A four-state model of the π population of C4 in 2-pyrone, bounded by hand

2-Pyrone, C₅H₄O₂, is the planar ring O–C(O)–CH–CH–CH–CH, numbered 1 to 6 in that order, with O7 on C2. The ring atoms lie on a circle in the yz plane, with z pointing from its centre to O1 and numbers increasing from +z towards +y, and outside bonds are radial. It has O1–C2 = 1.39, C2–C3 = 1.47, C3–C4 = 1.36, C4–C5 = 1.44, C5–C6 = 1.36, C6–O1 = 1.33, C2–O7 = 1.20 and C–H = 1.09 Å. Take the Coulomb Hamiltonian Ĥ of 8 π electrons (42 more are frozen) in 7 orbitals: π₁² π₂² π₃² π₄² of Hartree–Fock (RHF) in cc-pVDZ, and the 3 virtual π combinations closest to the STO-3G space. A is the π population of C4, the number of electrons in its atomic orbital. Atomic orbitals are the valence STO-3G functions, projected on the active orbitals and Löwdin-orthogonalized.

Keep only the RHF determinant Φ and the normalized parts π₄² → π₅² of ĤΦ, π₃ → π₅ of AΦ and π₃² → π₅² of ĤΦ. In that order, rounding defines a finite model. With rows separated by semicolons, the energy above Φ's, in 0.01 Eh, is
H = [0, 6, 0, 7; 6, 55, 5, 8; 0, 5, 43, −4; 7, 8, −4, 78],
and A = 0.8765 + 0.01B, with
B = [0, 0, 46, 0; 0, 46, 0, 0; 46, 0, −6, 46; 0, 0, 46, −11].
Enclose ⟨B⟩ in the lowest eigenvector ψ of H, whose eigenvalue is E₀. Bounds are rounded outwards.

The bounds on s² and 2sΔ, and the second proof's energy U, are rounded up before they are used. Widths and the percentage come from the printed numbers.

Without its first row and column, H has Gershgorin discs that start at 55 − 5 − 8 = 42, 43 − 5 − 4 = 34 and 78 − 8 − 4 = 66. By interlacing, its second eigenvalue is at least β = 34. The discs of B give −98 ≤ B ≤ 86. A trial vector with mean energy U and variance σ² is within an angle of ψ whose sine s obeys s² ≤ σ²/(σ² + (β − U)²). If B has mean b and variance Δ² in it, splitting ψ along and across it gives b − 2sΔ − s²(b + 98) ≤ ⟨B⟩ ≤ b + 2sΔ + s²(86 − b).

Φ itself has U = b = 0, σ² = 6² + 7² = 85 and Δ² = 46² = 2116. So s² ≤ 85/(85 + 34²) ≈ 0.0685, 2sΔ ≤ 24.1, and ⟨B⟩ lies in [−31, 30].

First-order perturbation theory gives (1, −6/55, 0/43, −7/78), and 20 times that rounds to v = (20, −2, 0, −2). Then v·v = 408, Hv = (−26, −6, −2, −32) and Bv = (0, −92, 828, 22), so U = −444/408 ≈ −1.08824, σ² = 1740/408 − U² ≈ 3.0804, b = 140/408 ≈ 0.343 and Δ² = 694532/408 − b² ≈ 1702. So s² ≤ 3.0804/(3.0804 + 35.088²) ≈ 0.00250, 2sΔ ≤ 4.13, and ⟨B⟩ lies in [−4.1, 4.7].

Correcting each entry but the first by its residual over H_ii − U gives (20, −2 + 8.2/56.1, 2/44.1, −2 + 34.2/79.1), and 5 times that rounds to v = (100, −9, 0, −8). Then v·v = 10145, Hv = (−110, 41, −13, 4) and Bv = (0, −414, 4232, 88), so U = −11401/10145 ≈ −1.123805, σ² = 13966/10145 − U² ≈ 0.11370, b = 3022/10145 ≈ 0.298 and Δ² = 18088964/10145 − b² ≈ 1783. So s² ≤ 0.11370/(0.11370 + 35.124²) ≈ 9.22×10⁻⁵, 2sΔ ≤ 0.811, and ⟨B⟩ lies in [−0.6, 1.2].

A second proof needs no gap. If H + λB − L is positive, its mean in ψ gives λ⟨B⟩ ≥ L − E₀ ≥ L − U, with U = −1.1238 from the last v. Each L is just under the lowest eigenvalue of H + λB, found numerically, at the best of 12 round λ of each sign. For λ = 0.01 and L = −1.1238 that matrix is [1.1238, 6, 0.46, 7; 6, 56.5838, 5, 8; 0.46, 5, 44.0638, −3.54; 7, 8, −3.54, 79.0138]. Eliminating from the last row up, exactly but shown rounded, leaves [0.50366, 5.29126, 0.77362; 5.29126, 55.77381, 5.35842; 0.77362, 5.35842, 43.9052], then [0.49002, 5.19685; 5.19685, 55.11985], and finally 0.49002 − 5.19685²/55.11985 ≈ 5×10⁻⁵. All pivots are positive, so ⟨B⟩ ≥ (−1.1238 + 1.1238)/0.01 = 0.

For λ = −0.01 and L = −1.1371 that matrix is [1.1371, 6, −0.46, 7; 6, 55.6771, 5, 8; −0.46, 5, 44.1971, −4.46; 7, 8, −4.46, 79.2471]. Eliminating from the last row up, exactly but shown rounded, leaves [0.51878, 5.29335, −0.06604; 5.29335, 54.8695, 5.45024; −0.06604, 5.45024, 43.94609], then [0.51868, 5.30154; 5.30154, 54.19356], and finally 0.51868 − 5.30154²/54.19356 ≈ 5×10⁻⁵. All pivots are positive, so ⟨B⟩ ≤ (−1.1371 + 1.1238)/(−0.01) = 1.33.

The second proof's interval is 1.4 times narrower than the first proof's best. Together they put ⟨B⟩ in [0, 1.2], and this model's ⟨A⟩ in [0.8765, 0.8885]. Diagonalization (uncertified) gives E₀ = −1.1262, a second eigenvalue of 40.0 against β = 34, and ⟨B⟩ = 0.665, of whose size the width is 180%. With all ¹A′ states of these orbitals, ⟨A⟩ would be 0.917; the bounds cover neither the truncation nor the rounding.